Classical Heisenberg spins on the breathing kagome lattice, with J₁, J₂, J₃ and J₄′

The infinite breathing kagome lattice has sites (0,0), (2,0), (0,2), repeated with periods (5,0) and (0,5), with metric R² = x² + xy + y². Each site has a classical unit vector S in three dimensions, and H = Σ J Sᵢ·Sⱼ, counting each pair once, with couplings labelled by symmetry class.

class | R² | example | pairs per site
1 | 4 | (0,0) to (2,0) | 1
2 | 9 | (−3,0) to (0,0) | 1
3 | 19 | (−3,0) to (0,2) | 2
4′ | 25 | (0,2) to (5,2) | 1

Bound the ground-state energy per site, E₀, for (J₁, J₂, J₃, J₄′) = (4, 1, 1, 1), (12, 6, 4, −1), (8, −1, 1, 1) and (−6, −3, −5, 6).

The Luttinger–Tisza method relaxes |S| = 1 on every site to ⟨|S|²⟩ = 1 on average. The energy is then a quadratic form in Fourier modes, so E₀ ≥ min λ(k), where λ is the lowest eigenvalue of Λ = ½ Σ J e^(ik·r), summed over the separations r from one sublattice to another. Here k·r = ux + vy, and the sublattices are those of (0,0), (0,2) and (2,0). The nonzero upper entries are
Λ₁₁ = J₄′ cos(5u−5v)
Λ₁₂ = (1/2)J₁ e^(2iv) + (1/2)J₂ e^(−3iv) + (1/2)J₃(e^(i(5u−3v)) + e^(i(−5u+2v)))
Λ₁₃ = (1/2)J₁ e^(2iu) + (1/2)J₂ e^(−3iu) + (1/2)J₃(e^(i(2u−5v)) + e^(i(−3u+5v)))
Λ₂₂ = J₄′ cos 5u
Λ₂₃ = (1/2)J₁ e^(i(2u−2v)) + (1/2)J₂ e^(i(−3u+3v)) + (1/2)J₃(e^(i(2u+3v)) + e^(i(−3u−2v)))
Λ₃₃ = J₄′ cos 5v

Symmetric points of the zone, with some exact eigenvalues, are:
k₁ = (0°, 0°): (2J₄′ − J₁ − J₂ − 2J₃)/2 (×2), J₁ + J₂ + 2J₃ + J₄′
k₂ = (36°, 0°): (2J₃ − J₁ − J₂ − 2J₄′)/2, and two more
k₃ = (−24°, 24°): (2J₁ − J₂ − 2J₃ − J₄′)/2, (2J₂ − J₁ − 2J₃ − J₄′)/2, (4J₃ − J₁ − J₂ − J₄′)/2

For (4, 1, 1, 1), in terms of each class's mean C = ⟨Sᵢ·Sⱼ⟩, the energy per site is E = 4C₁ + C₂ + 2C₃ + C₄′ ≥ −8. A squared sum of the spins a, b, c, … of a cluster is never negative, and averaging it over the cluster's symmetry images constrains these means. Brackets give the classes of its pairs.
On the equilateral triangle a (0,0), b (2,0), c (0,2) [all pairs in class 1], ⟨|a + b + c|²⟩ = 3 + 6C₁, so L₁ = 1 + 2C₁ ≥ 0.
On the 6-site cluster a (2,0), b (5,0), c (0,2), d (5,2), e (0,5), f (2,5) [ac, bd, ef in class 1; ab, ce, df in 2; ad, ae, bc, bf, cf, de in 3; af, be, cd in 4′], ⟨|a + b + c + d + e + f|²⟩ = 6 + 6C₁ + 6C₂ + 12C₃ + 6C₄′, so L₂ = 1 + C₁ + C₂ + 2C₃ + C₄′ ≥ 0. So E + 5/2 = (3/2)L₁ + L₂ ≥ 0.
In floating point, λ = −5/2, −5/2, −5/2 at the symmetric points. The least found is −5/2, at every k sampled.
Coplanar spins at azimuth k·r + φ on the site at r (one φ for each sublattice), with k = (0°, 0°), φ = (0°, −120°, 120°), all at polar angle 90° (as whenever none is given), have C = (−1/2, −1/2, −1/2, 1) and E = −5/2. So E₀ = −5/2. Relative to the size of the upper bound, the gaps were 220% (bonds) and 0 (squares). The lower bound used only ⟨|S|²⟩ = 1, so it holds for every mode. The uniform mode has eigenvalue 8, so at magnetization M, E ≥ −5/2 + (21/2)M², and a field h ≥ 21, which adds −hM, saturates the spins.

For (12, 6, 4, −1), E = 12C₁ + 6C₂ + 8C₃ − C₄′ ≥ −27.
On (0,−3), (−3,0), (0,0) [all pairs in class 2], ⟨|a + b + c|²⟩ = 3 + 6C₂, so L₃ = 1 + 2C₂ ≥ 0.
On (5,0), (0,2), (2,5) [all pairs in class 3], ⟨|a + b + c|²⟩ = 3 + 6C₃, so L₄ = 1 + 2C₃ ≥ 0. So E + 14 = 6L₁ + 3L₃ + 4L₄ + (1 − C₄′) ≥ 0.
Here λ = −14, −4, −7/2 at the symmetric points. The least found is −14, at k₁.
Coplanar spins with k = (0°, 0°), φ = (0°, −120°, 120°) have C = (−1/2, −1/2, −1/2, 1) and E = −14. So E₀ = −14. The gaps were 93% (bonds) and 0 (squares).

For (8, −1, 1, 1), E = 8C₁ − C₂ + 2C₃ + C₄′ ≥ −12. Better, E + 13/2 = (7/2)L₁ + L₂ + 2(1 − C₂) ≥ 0.
Here λ = −7/2, −5.1189, −13/2 at the symmetric points. The least found is −13/2, at k₃.
Coplanar spins with k = (24°, −24°), φ = (0°, −72°, 72°) have C = (−1/2, 1, −1/2, −1/2) and E = −13/2. So E₀ = −13/2. The gaps were 85% (bonds) and 0 (squares).

For (−6, −3, −5, 6), E = −6C₁ − 3C₂ − 10C₃ + 6C₄′ ≥ −25.
On a (2,0), b (5,0), c (0,2), d (2,5) [ac in 1; ab in 2; bc, bd, cd in 3; ad in 4′], ⟨|a − b − c + d|²⟩ = 4 − 2C₁ − 2C₂ − 2C₃ + 2C₄′, so L₅ = 2 − C₁ − C₂ − C₃ + C₄′ ≥ 0.
On a (−3,0), b (0,0), c (−5,2), d (0,2) [ac, bd in 1; ab in 2; ad, bc in 3; cd in 4′], ⟨|a + b − c − d|²⟩ = 4 − 4C₁ + 2C₂ − 4C₃ + 2C₄′, so L₆ = 2 − 2C₁ + C₂ − 2C₃ + C₄′ ≥ 0.
On a (2,0), b (5,0), c (0,2), d (0,5) [ac in 1; ab, cd in 2; ad, bc in 3; bd in 4′], ⟨|a − b + c − d|²⟩ = 4 + 2C₁ − 4C₂ − 4C₃ + 2C₄′, so L₇ = 2 + C₁ − 2C₂ − 2C₃ + C₄′ ≥ 0. So E + 13 = 3L₅ + 2L₆ + L₇ + (1 − C₃) ≥ 0.
Here λ = −13, −13/2, −17/2 at the symmetric points. The least found is −13, at k₁.
Collinear spins with k = (0°, 0°), φ = (0°, 0°, 0°) have C = (1, 1, 1, 1) and E = −13. So E₀ = −13. The gaps were 92% (bonds) and 0 (squares).